Cutting a C₂₄H₁₈ dianion with four hexagons into fragments: lower bounds in the Hubbard model

The neutral parent is C₂₄H₁₈, with the SMILES C(C1=CC=CC=C1)=C1C=CC2=CC=CC(=CC3=CC=CC=C3)C2=C1. Its 24 carbons, numbered in that order, have one π orbital each, and the 27 bonds are 1–2–…–7, 8–9–…–22, 23–24, 1–8, 2–7, 8–24, 11–23, 15–23 and 17–22. The Hamiltonian is H = −t Σ hᵢⱼ + U Σ nᵢ↑nᵢ↓, where hᵢⱼ = Σσ (c†ᵢσ cⱼσ + h.c.) hops along a bond. Here t = 1 and U = 3, so energies are in units of t.

We bound E₀, the lowest energy of this finite lattice model with 26 π electrons, using interacting pieces of at most six atoms.

Bounds are rounded outwards (lower ones down, upper ones up, after a tiny safety margin that can shift even round values). Gaps and percentages come from the printed numbers.

From above, the best determinant found, which breaks spin symmetry with |n↑ − n↓| up to 0.55, gives −11.447 and a matrix-product state of bond dimension 300 gives E₀ ≤ −14.396, with a hopping energy of −29.1. For a lower bound, put xᵢ = nᵢ − 1 and qᵢ = xᵢ²/2. Since Σxᵢ = 2, the on-site terms equal 3Σqᵢ + 3, and any multiple μ(Σxᵢ − 2) can be subtracted. If H is cut into pieces, E₀ is at least the sum of their lowest eigenvalues, each taken over all electron numbers N and spins S (Anderson's bound).

Start with the bonds. Each term is shared equally among those of the 27 pieces that contain it. Here μ = 2.4, which leaves a constant of 7.8. Like pieces share a row.

piece | how many | N, S | energy ≥
−h₁₂ + 1.5q₁ + q₂ − 1.2x₁ − 0.8x₂ | 14 | 2, 0 | −1.492
−h₃₄ + 1.5(q₃ + q₄) − 1.2(x₃ + x₄) | 11 | 3, 1/2 | −1.451
−h₁₁,₂₃ + q₁₁ + q₂₃ − 0.8(x₁₁ + x₂₃) | 2 | 2, 0 | −1.562

So E₀ ≥ 7.8 − 14×1.492 − 11×1.451 − 2×1.562 = −32.173. The pieces' ground states disagree: ⟨q₃⟩ is 0.181 in {2, 3} but 0.250 in {3, 4} (the symmetry-averaged trial state has 0.154). Moving a little of a term to the piece where it contributes the higher energy raises the sum.

The next table tunes the shares, then adds a free-electron piece that spans the whole graph (its minimum is −Σ|one-electron levels|), and then lets overlapping pieces trade terms Sᵢ·Sⱼ, xᵢxⱼ and longer hops that cancel in the sum. Each entry has its own tuned μ. A linking piece is a bond that those rings miss, with its neighbours if that makes at most six.

pieces | how many | atoms in each | equal | tuned | free piece | trades | gap/hopping energy | seconds
bonds | 27 | 2 | −31.67 | −31.58 | −22.74 | −22.74 | 29% | 3.0
stars (an atom and its neighbours) | 24 | 3–4 | −19.62 | −17.78 | −17.77 | −17.48 | 11% | 6.6
connected triples | 36 | 3 | −21.49 | −20.51 | −19.28 | −18.48 | 14% | 12
hexagons with linking pieces | 8 | 5–6 | −17.69 | −16.22 | −16.16 | −15.81 | 4.9% | 25
connected sets of four | 53 | 4 | −20.85 | −17.24 | −17.24 | −16.62 | 7.6% | 84
bonds with all their neighbours | 27 | 4–6 | −19.31 | −16.84 | −16.84 | −16.07 | 5.8% | 53

For the hexagons with linking pieces, the three steps remove 45%, 2% and 11% of the equal shares' gap.

Here is a whole certificate on the hexagons with linking pieces, with the shares from the column “tuned” rounded. Here μ = 1, which leaves a constant of 5. A piece's slack is its mean in the trial state less its bound.

piece | copies | N, S | energy ≥ | slack
−0.75h₁₂ − 0.25h₁₈ − 0.4(h₂₃ + h₂₇) + 1.45q₁ + 1.8q₂ + 0.25(q₃ + q₇) + 0.2q₈ − 0.5x₁ − 0.35x₂ − 0.05(x₃ + x₇) − 0.15x₈ | 1 | 6, 1 | −1.458 | 0.176
−0.25h₁₂ − 0.75h₁₈ − 0.45h₈₉ − 0.4h₈,₂₄ + 1.55q₁ + 0.2q₂ + 1.85q₈ + 0.35q₉ + 0.25q₂₄ − 0.5x₁ − 0.15x₂ − 0.4x₈ − 0.1x₉ − 0.05x₂₄ | 1 | 6, 0 | −1.476 | 0.190
−0.6(h₂₃ + h₂₇) − (h₃₄ + h₄₅ + h₅₆ + h₆₇) + q₂ + 2.75(q₃ + q₇) + 3(q₄ + q₅ + q₆) − 0.5x₂ − 0.95(x₃ + x₇) − (x₄ + x₅ + x₆) | 1 | 7, 1/2 | −3.915 | 0.065
−0.55h₈₉ − 0.6(h₈,₂₄ + h₁₁,₂₃) − (h₉,₁₀ + h₁₀,₁₁ + h₂₃,₂₄) + 0.95q₈ + 2.65q₉ + 3q₁₀ + 1.65q₁₁ + 1.8q₂₃ + 2.75q₂₄ − 0.45x₈ − 0.9x₉ − x₁₀ − 0.4x₁₁ − 0.65x₂₃ − 0.95x₂₄ | 1 | 6, 0 | −3.863 | 0.515
−(h₁₁,₁₂ + h₁₂,₁₃ + h₁₃,₁₄) − 0.4h₁₁,₂₃ − 0.5h₁₄,₁₅ − 0.35h₁₅,₂₃ + 1.35q₁₁ + 3(q₁₂ + q₁₃) + 2.75q₁₄ + 0.7q₁₅ + 0.85q₂₃ − 0.6x₁₁ − (x₁₂ + x₁₃) − 0.95x₁₄ − 0.45x₁₅ − 0.3x₂₃ | 1 | 7, 1/2 | −3.431 | 0.400
−0.5h₁₄,₁₅ − 0.8h₁₅,₁₆ − 0.65h₁₅,₂₃ − 0.25h₁₆,₁₇ + 0.25(q₁₄ + q₁₇) + 2.2q₁₅ + 1.55q₁₆ + 0.35q₂₃ − 0.05(x₁₄ + x₂₃) − 0.45x₁₅ − 0.55x₁₆ − 0.15x₁₇ | 1 | 5, 1/2 | −1.792 | 0.270
−0.2h₁₅,₁₆ − 0.75h₁₆,₁₇ − 0.4(h₁₇,₁₈ + h₁₇,₂₂) + 0.1q₁₅ + 1.45q₁₆ + 1.8q₁₇ + 0.2(q₁₈ + q₂₂) − 0.1x₁₅ − 0.45x₁₆ − 0.35x₁₇ − 0.05(x₁₈ + x₂₂) | 1 | 6, 1 | −1.419 | 0.177
−0.6(h₁₇,₁₈ + h₁₇,₂₂) − (h₁₈,₁₉ + h₁₉,₂₀ + h₂₀,₂₁ + h₂₁,₂₂) + 0.95q₁₇ + 2.8(q₁₈ + q₂₂) + 3(q₁₉ + q₂₀ + q₂₁) − 0.5x₁₇ − 0.95(x₁₈ + x₂₂) − (x₁₉ + x₂₀ + x₂₁) | 1 | 7, 1/2 | −3.909 | 0.075

So E₀ ≥ 5 − 1.458 − 1.476 − 3.915 − 3.863 − 3.431 − 1.792 − 1.419 − 3.909 = −16.263. The slacks add up to 1.868, which is this certificate's gap up to rounding, and 28% of that lies in the piece on {8, 9, 10, 11, 23, 24}. The best entry in the table of all the cuts gives −15.81 ≤ E₀ ≤ −14.396.